Hydrogen in a spherical cavity with a harmonic potential: hypervirial bounds

In atomic units, H = −½∇² − 1/r + ½r² acts in the 3D continuum region r < 1.5, with ψ = 0 at r = 1.5. Use moments of the density to locate E, the lowest level with ℓ = 0, and its force on the wall at r = R = 1.5, meaning −∂E/∂R at fixed potential. Levels are counted within that sector.

Bounds, including intermediate ones, are rounded outwards (lower ones down, upper ones up), and the e at which the search starts is rounded down. Gaps come from the printed numbers.

With r = 1.5x and e = 4.5E, u = r × (radial function) obeys −u″ + Qu = eu, where Q = −3/x + (81/16)x². Let ∫u² dx = 1 and w = u′(1)². For g(0) = 0, the commutator with g∂ + ∂g gives ⟨Dg⟩ = g(1)w, where Dg = ½g‴ + 2(e − Q)g′ − Q′g. So
  g = x: w = 2e + 3⟨1/x⟩ − (81/4)⟨x²⟩
  g = x²: w = 4e⟨x⟩ + 9 − (243/8)⟨x³⟩
  g = x³: w = 6e⟨x²⟩ + 3 + 15⟨x⟩ − (81/2)⟨x⁴⟩
  g = x⁴: w = 8e⟨x³⟩ + 12⟨x⟩ + 21⟨x²⟩ − (405/8)⟨x⁵⟩
  g = x⁵: w = 10e⟨x⁴⟩ + 30⟨x²⟩ + 27⟨x³⟩ − (243/4)⟨x⁶⟩
  g = x⁶: w = 12e⟨x⁵⟩ + 60⟨x³⟩ + 33⟨x⁴⟩ − (567/8)⟨x⁷⟩
  g = x⁷: w = 14e⟨x⁶⟩ + 105⟨x⁴⟩ + 39⟨x⁵⟩ − 81⟨x⁸⟩
If Dg > 0 inside and g(1) ≤ 0, the two sides have opposite signs, so no level has that e. Dg is linear in e, so checking two energies excludes all between. The windows below are placed knowing the levels, from local-energy bounds.

The term ½r² is at least 0. Removing the wall at r = 1.5 lowers every level, to the Coulomb level n = 1, so E ≥ −1²/(2·1²) = −0.5000. The search therefore starts at e = −3.

g = 5x − 27x² + 27x³ + 20x⁴ − 44x⁵ + 19x⁶ has g(1) = 0 and
  x·Dg = e(10x − 108x² + 162x³ + 160x⁴ − 440x⁵ + 228x⁶) + 15 − 162x + 645x² − (4005/4)x³ + (6177/8)x⁴ − (933/2)x⁵ − (2025/2)x⁶ + 2673x⁷ − (10773/8)x⁸.
At e = −3 that is 15 − 192x + 969x² − (5949/4)x³ + (2337/8)x⁴ + (1707/2)x⁵ − (3393/2)x⁶ + 2673x⁷ − (10773/8)x⁸, which stays above 1.7 on 0 < x < 1, coming closest near x = 0.69.
At e = 1 that is 15 − 152x + 537x² − (3357/4)x³ + (7457/8)x⁴ − (1813/2)x⁵ − (1569/2)x⁶ + 2673x⁷ − (10773/8)x⁸, which stays above 0.15 on 0 < x < 1, coming closest near x = 0.25.
This excludes −3 ≤ e ≤ 1.

g = 9x − 39x² − 9x³ + 181x⁴ − 267x⁵ + 161x⁶ − 36x⁷ has g(1) = 0 and
  x·Dg = e(18x − 156x² − 54x³ + 1448x⁴ − 2670x⁵ + 1932x⁶ − 504x⁷) + 27 − 378x + 2037x² − (17565/4)x³ + (29085/8)x⁴ + (3795/2)x⁵ − (84537/8)x⁶ + (64881/4)x⁷ − (91287/8)x⁸ + 2916x⁹.
At e = 1 that is 27 − 360x + 1881x² − (17781/4)x³ + (40669/8)x⁴ − (1545/2)x⁵ − (69081/8)x⁶ + (62865/4)x⁷ − (91287/8)x⁸ + 2916x⁹, which stays above 0.12 on 0 < x < 1, coming closest near x = 1.
At e = 2 that is 27 − 342x + 1725x² − (17997/4)x³ + (52253/8)x⁴ − (6885/2)x⁵ − (53625/8)x⁶ + (60849/4)x⁷ − (91287/8)x⁸ + 2916x⁹, which stays above 0.29 on 0 < x < 1, coming closest near x = 0.25.
This excludes 1 ≤ e ≤ 2.

g = x − 46x² + 229x³ − 411x⁴ + 313x⁵ − 86x⁶ has g(1) = 0 and
  x·Dg = e(2x − 184x² + 1374x³ − 3288x⁴ + 3130x⁵ − 1032x⁶) + 3 + 273x − 1497x² + (2955/4)x³ + (18753/4)x⁴ − (24225/2)x⁵ + (166455/8)x⁶ − (76059/4)x⁷ + (24381/4)x⁸.
At e = 10 that is 3 + 293x − 3337x² + (57915/4)x³ − (112767/4)x⁴ + (38375/2)x⁵ + (83895/8)x⁶ − (76059/4)x⁷ + (24381/4)x⁸, which stays above 0.87 on 0 < x < 1, coming closest near x = 1.
At e = 16 that is 3 + 305x − 4441x² + (90891/4)x³ − (191679/4)x⁴ + (75935/2)x⁵ + (34359/8)x⁶ − (76059/4)x⁷ + (24381/4)x⁸, which stays above 0.66 on 0 < x < 1, coming closest near x = 0.69.
This excludes 10 ≤ e ≤ 16.

Local-energy bounds show that the lowest level is the only one between e = 2 and 10, with the next Δ ≈ 28.4 higher. For each degree of g, linear programs extend chains of excluded windows inwards from those two values until the steps become small, each aimed part of the way to the known level and checked exactly. On what is left, any g with g(1) = 1 puts w between the extremes of Dg.
degree | new windows | e ≥ | e ≤ | gap/Δ | w ≥ | w ≤ | seconds
4 | 0 | 2.0 | 10.0 | 0.28 | 7 | 25 | 0.06
6 | 5 | 2.0 | 4.9 | 0.10 | 8.7 | 13.7 | 0.1
8 | 20 | 2.89 | 3.80 | 0.032 | 10.1 | 11.7 | 0.4
10 | 9 | 2.90 | 3.51 | 0.021 | 10.19 | 11.16 | 0.3
12 | 11 | 3.01 | 3.39 | 0.013 | 10.36 | 10.97 | 0.4
14 | 4 | 3.06 | 3.38 | 0.011 | 10.44 | 10.95 | 0.3
16 | 4 | 3.09 | 3.37 | 0.0099 | 10.49 | 10.93 | 0.4
The best of these give 0.686 ≤ E ≤ 0.749, and the force w/(2R³) = w/6.75 lies between 1.554 and 1.620.

The eigenfunction has e ≈ 3.14, ⟨1/x⟩ ≈ 2.955, ⟨x⟩ ≈ 0.4387 and ⟨x²⟩ ≈ 0.2258 (uncertified), so the first relation reads w ≈ 6.28 + 8.87 − 4.57 ≈ 10.6.